Proving Temple's hypothesis for ¹Σ⁺, ³Σ⁺ and ³Π in Li₂H₂⁶⁺ (line with spacings R, 3R/2 and R, R = 1.25 bohr)

Two electrons move in the continuum around fixed nuclei: Li(1), H(1), Li(2) and H(2) lie on a line in that order, with spacings R, 3R/2 and R, where R = 1.25. In atomic units Ĥ = h₁ + h₂ + 1/r₁₂, with h = −∇²/2 − 3/r_Li(1) − 1/r_H(1) − 3/r_Li(2) − 1/r_H(2). Energies omit the nuclear repulsion, 2·3/1.25 + 3/1.875 + 1/3.125 + 9/3.125 + 3/4.375 ≈ 10.286. The point group is C∞v, of whose rotations about the z axis only multiples of 45° are used to sort the states. In each of the sectors ¹Σ⁺ (totally symmetric), ³Σ⁺ and ³Π (transforming like x), the levels are E₀ ≤ E₁ ≤ …, with each multiplet counted once. How much repulsion must a bound on E₁ keep for Temple's inequality to bound E₀?

Bounds are rounded outwards (lower ones and ρ down, upper ones up). Gaps and widths come from the printed numbers, and the gaps are rounded up.

For a normalized ψ of K symmetrized correlated Gaussians, λ = ⟨Ĥ⟩ is an upper bound and r = (Ĥ − λ)ψ is the residual. If λ < ρ ≤ E₁, then (Ĥ − E₀)(Ĥ − ρ) ≥ 0, which gives Temple's E₀ ≥ λ − ‖r‖²/(ρ − λ). Even with half its kinetic energy, h is certified to stay above −14. So with T the electrons' kinetic energy and any s > 0, Ĥ + c ≥ (T + s)/2 for c = 28 + s/2. Dividing the product by Ĥ + c discounts the residual's short wavelengths, and gives the weighted bound E₀ ≥ λ − μ(ρ + c)/(ρ − λ) for a certified μ ≥ 2⟨r|(T + s)⁻¹|r⟩. Both norms are rounded up far enough to cover the rounding of λ.

The states of h below −2.03 are counted by the eigenvalues above 1 of its Birman–Schwinger kernel. Expanding that in 1540 Sturmians, with a bound on the rest, shows that eigenvalue number 16 is at most 0.962, so there are only 15: 7×σ + 3×π + δ. Gaussian orbitals |i⟩ approximate those, and 3×π + 5×σ more, marked °, allow for correlation. Bounds on their residuals prove h ≥ Σ eᵢ|i⟩⟨i| − 2.03(1 − P), where P projects on all 26. These are the main ones used below, with their radius about the centre of charge, their mean inverse distance from each kind of centre (which shows where they sit) and their e:

orbital | √⟨r²⟩ | ⟨1/r_Li(1)⟩ | ⟨1/r_H(1)⟩ | ⟨1/r_Li(2)⟩ | ⟨1/r_H(2)⟩ | e
1σ | 1.38 | 0.32 | 0.54 | 2.99 | 0.81 | −6.799
2σ | 1.90 | 2.95 | 0.85 | 0.33 | 0.23 | −6.526
3σ | 1.24 | 0.80 | 1.42 | 0.64 | 0.39 | −4.115
4σ | 2.39 | 0.32 | 0.45 | 0.94 | 1.35 | −3.338
1π | 1.8 | 0.47 | 0.62 | 0.70 | 0.46 | −3.187
2π | 2.1 | 0.67 | 0.60 | 0.55 | 0.40 | −2.872
5σ | 1.9 | 0.57 | 0.74 | 0.78 | 0.42 | −2.793
7σ | 2.6 | 0.52 | 0.57 | 0.46 | 0.43 | −2.235
3π | 2.4 | 0.51 | 0.51 | 0.50 | 0.45 | −2.158
4π° | 2.0 | 0.50 | 0.65 | 0.79 | 0.42 | −1.764
10σ° | 1.8 | 0.51 | 0.75 | 2.09 | 0.56 | −1.154

Without repulsion a configuration has its bare energy, the sum of its e. A state with an electron outside P is only known to lie above −6.799 − 2.03 = −8.829, a ceiling on every bound from these orbitals. Bazley's projection restores part of the repulsion: by Cauchy–Schwarz, 1/r₁₂ is at least the operator that is (Q r₁₂ Q)⁻¹ on a set Q of configurations and 0 elsewhere, so that replacement lowers every level. A bound is set either by an eigenvalue of the matrix inside Q or by something left outside. Q starts from the lowest two configurations. Each later step adds the lowest one outside if that holds the bound down, and otherwise the one that gains most at that step. The first few give a certificate: with their bare energies D on a diagonal and a rounded matrix M ≥ Q r₁₂ Q, completing squares in D + M⁻¹ − x leaves as many negative ones as there are eigenvalues below x. That is done with the exact M⁻¹ and shown rounded, without terms under 0.0005, and rounding M and x can leave it a little below the table's row for the same configurations. The conclusions use each table's last row, and not these short certificates. Each table also shows how far below λ the two bounds on E₀ fall with that ρ, rounded up.

¹Σ⁺ has 12·13/2 (σ⊗σ) + 6·7/2 (π⊗π) + 1·2/2 (δ⊗δ) = 100 configurations. With K = 256 (31 s), λ = −12.9923258, ‖r‖² = 0.415, s = 5, c = 30.5 and μ = 3.16×10⁻⁶.

added to Q | its bare energy | ρ set by | ρ | ρ − λ | Temple gap | weighted gap
nothing |  | 1σ 2σ | −13.325 | −0.3326742 | no bound | no bound
(1σ)² | −6.799 − 6.799 = −13.598 | (2σ)² | −13.052 | −0.0596742 | no bound | no bound
1σ 2σ | −6.799 − 6.526 = −13.325 | Q's matrix | −13.006 | −0.0136742 | no bound | no bound
(2σ)² | −6.526 − 6.526 = −13.052 | Q's matrix | −12.230 | 0.7623258 | 0.545 | 0.0000758
1σ 4σ | −6.799 − 3.338 = −10.137 | Q's matrix | −12.207 | 0.7853258 | 0.529 | 0.0000737
1σ 5σ | −6.799 − 2.793 = −9.592 | Q's matrix | −12.185 | 0.8073258 | 0.515 | 0.0000717
1σ 10σ° | −6.799 − 1.154 = −7.953 | Q's matrix | −12.148 | 0.8443258 | 0.492 | 0.0000687
all 100 |  | Q's matrix | −12.044 | 0.9483258 | 0.438 | 0.0000615

In this order it takes three configurations to lift ρ above λ. For the first three, with x = −12.233:

rows of M | rows of M⁻¹, to four decimals | diagonal of D + M⁻¹ − x
0.738  −0.113  0.006 | 1.3626  0.0492  −0.0031 | −0.0024
−0.113  3.119  −0.118 | 0.0492  0.3243  0.0505 | −0.7677
0.006  −0.118  0.752 | −0.0031  0.0505  1.3377 | 0.5187

The quadratic form is about −0.768(v₂ − 0.064v₁ − 0.066v₃)² + 0.522v₃² + 0.0007v₁². Outside Q nothing is below 1σ 3σ at −10.914, so E₁ ≥ −12.233, against the table's −12.230.

³Σ⁺ has 12·11/2 (σ⊗σ) + 6·5/2 (π⊗π) = 81 configurations. With K = 256 (32 s), λ = −12.9920044, ‖r‖² = 0.400, s = 5, c = 30.5 and μ = 2.17×10⁻⁶.

added to Q | its bare energy | ρ set by | ρ | ρ − λ | Temple gap | weighted gap
nothing |  | 1σ 3σ | −10.914 | 2.0780044 | 0.193 | 0.0000205
1σ 2σ | −6.799 − 6.526 = −13.325 | 1σ 3σ | −10.914 | 2.0780044 | 0.193 | 0.0000205
1σ 3σ | −6.799 − 4.115 = −10.914 | 2σ 3σ | −10.641 | 2.3510044 | 0.171 | 0.0000184
2σ 3σ | −6.526 − 4.115 = −10.641 | Q's matrix | −10.409 | 2.5830044 | 0.155 | 0.0000169
1σ 5σ | −6.799 − 2.793 = −9.592 | Q's matrix | −10.401 | 2.5910044 | 0.155 | 0.0000169
1σ 7σ | −6.799 − 2.235 = −9.034 | Q's matrix | −10.394 | 2.5980044 | 0.154 | 0.0000168
3σ 4σ | −4.115 − 3.338 = −7.453 | Q's matrix | −10.388 | 2.6040044 | 0.154 | 0.0000168
all 81 |  | Q's matrix | −10.370 | 2.6220044 | 0.153 | 0.0000167

Dropping the repulsion already gives ρ > λ. For the first three, with x = −10.41:

rows of M | rows of M⁻¹, to four decimals | diagonal of D + M⁻¹ − x
3.130  −0.219  −0.178 | 0.3237  0.0352  0.0314 | −2.5913
−0.219  1.997  0.018 | 0.0352  0.5046  −0.0015 | 0.0006
−0.178  0.018  1.816 | 0.0314  −0.0015  0.5538 | 0.3228

The quadratic form is about −2.591(v₁ − 0.014v₂ − 0.012v₃)² + 0.323(v₃ − 0.003v₂)² + 0.0011v₂². Outside Q nothing is below 1σ 4σ at −10.137, so E₁ ≥ −10.41, against the table's −10.409.

³Π has 12·6 (σ⊗π) + 6·1 (π⊗δ) = 78 configurations. With K = 256 (54 s), λ = −9.47764, ‖r‖² = 0.579, s = 10, c = 33 and μ = 4.59×10⁻⁵. This ψ also reaches ³Φ, which Bazley's bound puts above −8.829.

added to Q | its bare energy | ρ set by | ρ | ρ − λ | Temple gap | weighted gap
nothing |  | 2σ 1π | −9.713 | −0.23536 | no bound | no bound
1σ 1π | −6.799 − 3.187 = −9.986 | 1σ 2π | −9.671 | −0.19336 | no bound | no bound
2σ 1π | −6.526 − 3.187 = −9.713 | Q's matrix | −9.472 | 0.00564 | 103 | 0.19148
1σ 2π | −6.799 − 2.872 = −9.671 | 2σ 2π | −9.398 | 0.07964 | 7.28 | 0.01361
2σ 2π | −6.526 − 2.872 = −9.398 | Q's matrix | −9.341 | 0.13664 | 4.24 | 0.00795
2σ 4π° | −6.526 − 1.764 = −8.290 | Q's matrix | −9.337 | 0.14064 | 4.12 | 0.00773
2σ 3π | −6.526 − 2.158 = −8.684 | Q's matrix | −9.335 | 0.14264 | 4.06 | 0.00762
all 78 |  | Q's matrix | −9.329 | 0.14864 | 3.90 | 0.00731

In this order it takes two configurations to lift ρ above λ. For the first three, with x = −9.335:

rows of M | rows of M⁻¹, to four decimals | diagonal of D + M⁻¹ − x
1.945  −0.031  −0.649 | 0.5620  0.0084  0.1429 | −0.0890
−0.031  2.639  −0.033 | 0.0084  0.3791  0.0070 | 0.0011
−0.649  −0.033  2.554 | 0.1429  0.0070  0.4279 | 0.0919

The quadratic form is about 0.0919(v₃ + 1.554v₁ + 0.076v₂)² − 0.311(v₁ + 0.008v₂)² + 0.0006v₂². Outside Q nothing is below 2σ 2π at −9.398, so E₁ ≥ −9.398.

Below, E₀ is enclosed by λ and the smallest gap, except where Bazley's own bound on E₀ is better (−9.484 for ³Π). Separate Ritz calculations bound E₁ from above. The width of E₀'s enclosure is given relative to the ionization energy (the ion's ground energy, from a separate trial function, less this level's upper bound: −6.797 + 12.992 = 6.195 for ¹Σ⁺, −6.797 + 12.992 = 6.195 for ³Σ⁺, −6.797 + 9.477 = 2.680 for ³Π).

sector | leading configurations of E₀ → E₁ (uncertified) | E₀ | width | E₁ | E₁ − E₀
¹Σ⁺ | 1σ 2σ (99%) → (1σ)² (96%) | [−12.9923873, −12.9923258] | 0.00099% | [−12.044, −11.879] | [0.948, 1.114]
³Σ⁺ | 1σ 2σ (over 99%) → 1σ 3σ (98%) | [−12.9920211, −12.9920044] | 0.00027% | [−10.37, −10.356] | [2.622, 2.637]
³Π | 1σ 1π (71%) → 2σ 1π (88%) | [−9.484, −9.47764] | 0.24% | [−9.329, −9.321] | [0.148, 0.163]

The second Ritz value of ψ's Gaussians, −11.874 in ¹Σ⁺, −10.349 in ³Σ⁺ and −9.198 in ³Π, is above E₁ and would be a false ρ. The lowest triplet is ³Σ⁺, as the same methods give ³Π ≥ −9.484 and at least −8.829 in every other sector.